Is there a bond in the 2pπ state of BeHe⁵⁺?

An electron in ℝ³ has H = −½Δ − 4/r_A − 2/r_B in atomic units, with A and B fixed R apart. In ξ = (r_A+r_B)/R and η = (r_B−r_A)/R, the level that becomes 2p in the united atom, 2pπ, has axial angular momentum m = 1, no node in ξ and no node in η. With its energy E(R), does W = E + 8/R have a well, or dip under its limit at infinite R?

Bounds are rounded outwards (lower ones down, upper ones up), with R²E rounded down, distances after "good to" up and chords' coefficients to the nearest. The percentage and the limit on t come from the printed numbers, and are rounded down.

At large R, 2pπ becomes A's n = 2 parabolic state with n₁ = 0, n₂ = 0, at −2. There W ≈ −2 + 6/R + 3/(4R³) (uncertified), which repels at long range through the charges 2 and 3 of the fragments.

With E = −2p²/R², 2r_Ar_B(H−E) is the sum of X = −∂(ξ²−1)∂ + 1/(ξ²−1) + p²(ξ²−1) − 6Rξ on ξ > 1 and Y = −∂(1−η²)∂ + 1/(1−η²) + p²(1−η²) − 2Rη on |η| < 1. X's lowest eigenvalue α and Y's lowest β grow with p and cancel at the level, so 2pπ lies above a trial energy exactly when α + β > 0 there. On Laguerre and Legendre series, X and Y are diagonal plus a sum of squares. Dropping the squares beyond a cut gives exact floors under α and β, and zeroing the coefficients beyond it gives ceilings. At R = 24.2, cuts at N Laguerre and L Legendre terms give:
N | L | W ≥ | W ≤ | above −2?
2 | 8 | −4.074 | −1.423 | undecided
2 | 10 | −2.815 | −1.623 | undecided
2 | 12 | −2.010 | −1.715 | undecided
2 | 14 | −1.790 | −1.745 | yes
2 | 16 | −1.757 | −1.751 | yes
2 | 18 | −1.753 | −1.751 | yes

By the virial theorem the product RE falls as R grows, with slope −⟨−½Δ⟩. So a floor under E at R keeps W ≥ −2 inwards as far as (RE + 8)/(−2). From R = 30:
E(30) ≥ −2.07, so RW ≥ 30×(−2.07) + 8 = −54.1, good to 27.1.
E(27.1) ≥ −2.08, so RW ≥ 27.1×(−2.08) + 8 = −48.368, good to 24.2.
E(24.2) ≥ −2.09, so RW ≥ 24.2×(−2.09) + 8 = −42.578, good to 21.3.
E(21.3) ≥ −2.1, so RW ≥ 21.3×(−2.1) + 8 = −36.73, good to 18.4.
E(18.4) ≥ −2.11, so RW ≥ 18.4×(−2.11) + 8 = −30.824, good to 15.5.
E(15.5) ≥ −2.13, so RW ≥ 15.5×(−2.13) + 8 = −25.015, good to 12.6.
E(12.6) ≥ −2.16, so RW ≥ 12.6×(−2.16) + 8 = −19.216, good to 9.7.
E(9.7) ≥ −2.21, so RW ≥ 9.7×(−2.21) + 8 = −13.437, good to 6.8.
E(6.8) ≥ −2.3, so RW ≥ 6.8×(−2.3) + 8 = −7.64, good to 3.9.
E(3.9) ≥ −2.51, so RW ≥ 3.9×(−2.51) + 8 = −1.789, good to 0.9.
E(0.9) ≥ −3.7, so RW ≥ 0.9×(−3.7) + 8 = 4.67, which isn't negative.
These 11 steps (60 ms) prove W ≥ −2 for all R ≤ 30. They exclude neither a well above −2 nor one beyond 30. The 6/R alone would allow steps of 6/2 ≈ 3; the first is 2.9, and the shortest but the last 2.9.

As the lowest level of its symmetry, 2pπ also has a concave R²E, since in lengths scaled by R it is the minimum of expectation values that are linear in R. So its chords are floors, and 5 of them (with coefficients shown rounded) do the same work:
0 to 2: R²E from 0 to −11.83, so W ≥ 2.085/R ≥ 1.0425
2 to 5: R²E from −11.83 to −59.9, so W ≥ 20.2167/R² − 8.02333/R ≥ −0.7960
5 to 10: R²E from −59.9 to −219.94, so W ≥ 100.14/R² − 24.008/R ≥ −1.4390
10 to 20: R²E from −219.94 to −839.97, so W ≥ 400.09/R² − 54.003/R ≥ −1.8223
20 to 30: R²E from −839.97 to −1859.98, so W ≥ 1200.05/R² − 94.001/R ≥ −1.8408

At R = 24.2, E ≤ −2.0825 lies at least 0.0825 under −2, which is at least 24.9% of the repulsion 8/24.2. Multiplying both charges by t and dividing R by t multiplies E by t² and the repulsion by t³, so 2pπ would dip under its limit for t < 0.249.